Enclosing the natural occupation numbers of 1,4-dihydropyrazine

1,4-Dihydropyrazine, C₄H₆N₂, is the planar ring NH–CH–CH–NH–CH–CH, numbered 1 to 6 in that order. The ring atoms lie on a circle in the yz plane, with z pointing from its centre to N1 and numbers increasing from +z towards +y, and outside bonds are radial. Its bonds, and their symmetric copies, are N1–C2 = 1.41, C2–C3 = 1.35, N–H = 1.01 and C–H = 1.09 Å. Ĥ is the Coulomb Hamiltonian of 8 π electrons (36 more are frozen) in 6 orbitals: π₁² π₂² π₃² π₄² of Hartree–Fock (RHF) in cc-pVDZ, and the 2 virtual π combinations closest to the STO-3G space. Its rounded integrals define a finite-basis problem, not the continuum one. Energies are in mEh, with totals counted from E(RHF) = −263.808 Eh. The Fock levels are π₁ −551 (25% each on N1 and N4), π₂ −456 (42% each on N1 and N4), π₃ −362, π₄ −208 (25% each on N1 and N4), π₅ 277 and π₆ 390. Percentages are uncertified weights of orbitals on atoms and, below, of vectors in excitations i → a of the RHF determinant (only the largest are listed).

ψ is the lowest of 33 ¹Ag states (in D₂h), and n₁ ≥ … ≥ n₆ are the eigenvalues of its spin-summed one-electron density matrix. Given sharp floors L under its energy and β under the next level, bound them from the energies E and occupations of trial states φ: Ritz vectors in the Hartree–Fock determinant's Krylov spaces. Bounds are rounded outwards. Widths are taken from the printed bounds; other table entries, intermediate steps and diagnostics use unrounded values.

As an exception, sums of occupations come from their rounded bounds. The margin (±) from Weyl's inequality is rounded up.

The second ¹Ag level (55% π₄² → π₅²), rounded down, is β = 315. A verified Cholesky factorization of Ĥ − β plus a rank-one term proves that only ψ lies below it (this step needs the whole matrix, and is not timed below). A converged Temple bound gives L ≈ −52.526. By Eckart, the angle between φ and ψ has sin²θ ≤ (E − L)/(β − L). Half of any orbital's occupation is a probability, sin²α, and no measurement separates two states by more than their angle, so α moves by at most θ. By min–max this holds for each n_k.

Krylov 2 lies 4.8975 above L, so θ ≤ arcsin √(4.8975/367.526) ≈ 0.1157. Its n₅ = 0.0523 has α = 0.1624, so ψ's lies between 2 sin²(0.1624 − θ) and 2 sin²(0.1624 + θ), in [0.004, 0.151]. Its n₄ = 1.9509 has α = 1.4135, so ψ's lies between 2 sin²(1.4135 − θ) and 2 sin²(1.4135 + θ), in [1.854, 1.997]. Weyl's inequality with the trace distance gives only n₅ = 0.0523 ± 0.231, which does not even prove it positive. The last column divides by the uncertified true n₅ = 0.0761.
φ | dimension | ms to find φ | E − L | θ ≤ | true θ (uncertified) | n₄ of φ | of ψ | n₅ of φ | of ψ | width/n₅
RHF | 1 | <0.1 | 52.5 | 0.388 | 0.26 | 2 | [1.714, 2] | 0 | [0, 0.286] | 3.8
Krylov 2 | 2 | 0.2 | 4.90 | 0.116 | 0.074 | 1.9509 | [1.854, 1.997] | 0.0523 | [0.004, 0.151] | 1.9
Krylov 4 | 4 | 0.3 | 0.178 | 0.0221 | 0.016 | 1.9338 | [1.917, 1.949] | 0.0737 | [0.058, 0.092] | 0.45
Krylov 6 | 6 | 0.4 | 0.00603 | 0.00406 | 0.0035 | 1.9307 | [1.9277, 1.9337] | 0.0756 | [0.0725, 0.0788] | 0.083
Krylov 8 | 8 | 0.5 | 0.000456 | 0.00112 | 0.00086 | 1.9304 | [1.9295, 1.9313] | 0.0760 | [0.0751, 0.0769] | 0.024

With Krylov 8's θ ≤ 0.00112:
occupation | φ's natural orbital | in φ | α | in ψ
n₁ | 100% π₂ | 1.9987 | 1.5455 | [1.99860, 1.99883]
n₂ | 80% π₁ | 1.9976 | 1.5363 | [1.99746, 1.99778]
n₃ | 100% π₃ | 1.9362 | 1.3912 | [1.9353, 1.9370]
n₄ | 80% π₄ | 1.9304 | 1.3832 | [1.9295, 1.9313]
n₅ | 100% π₅ | 0.0760 | 0.1962 | [0.0751, 0.0769]
n₆ | 100% π₆ | 0.0611 | 0.1756 | [0.0602, 0.0619]

The weak occupations, from n₅ on, add up to [0.1353, 0.1388], while 8 less the others gives [0.1350, 0.1392]. Between 0.02 and 1.98, a common rule for choosing active orbitals, lie n₃ to n₆, and provably no others. Lowering L by 0.1 would widen n₅ to [0.063, 0.090], by 1 to [0.041, 0.121] and by 10 to [0.002, 0.248].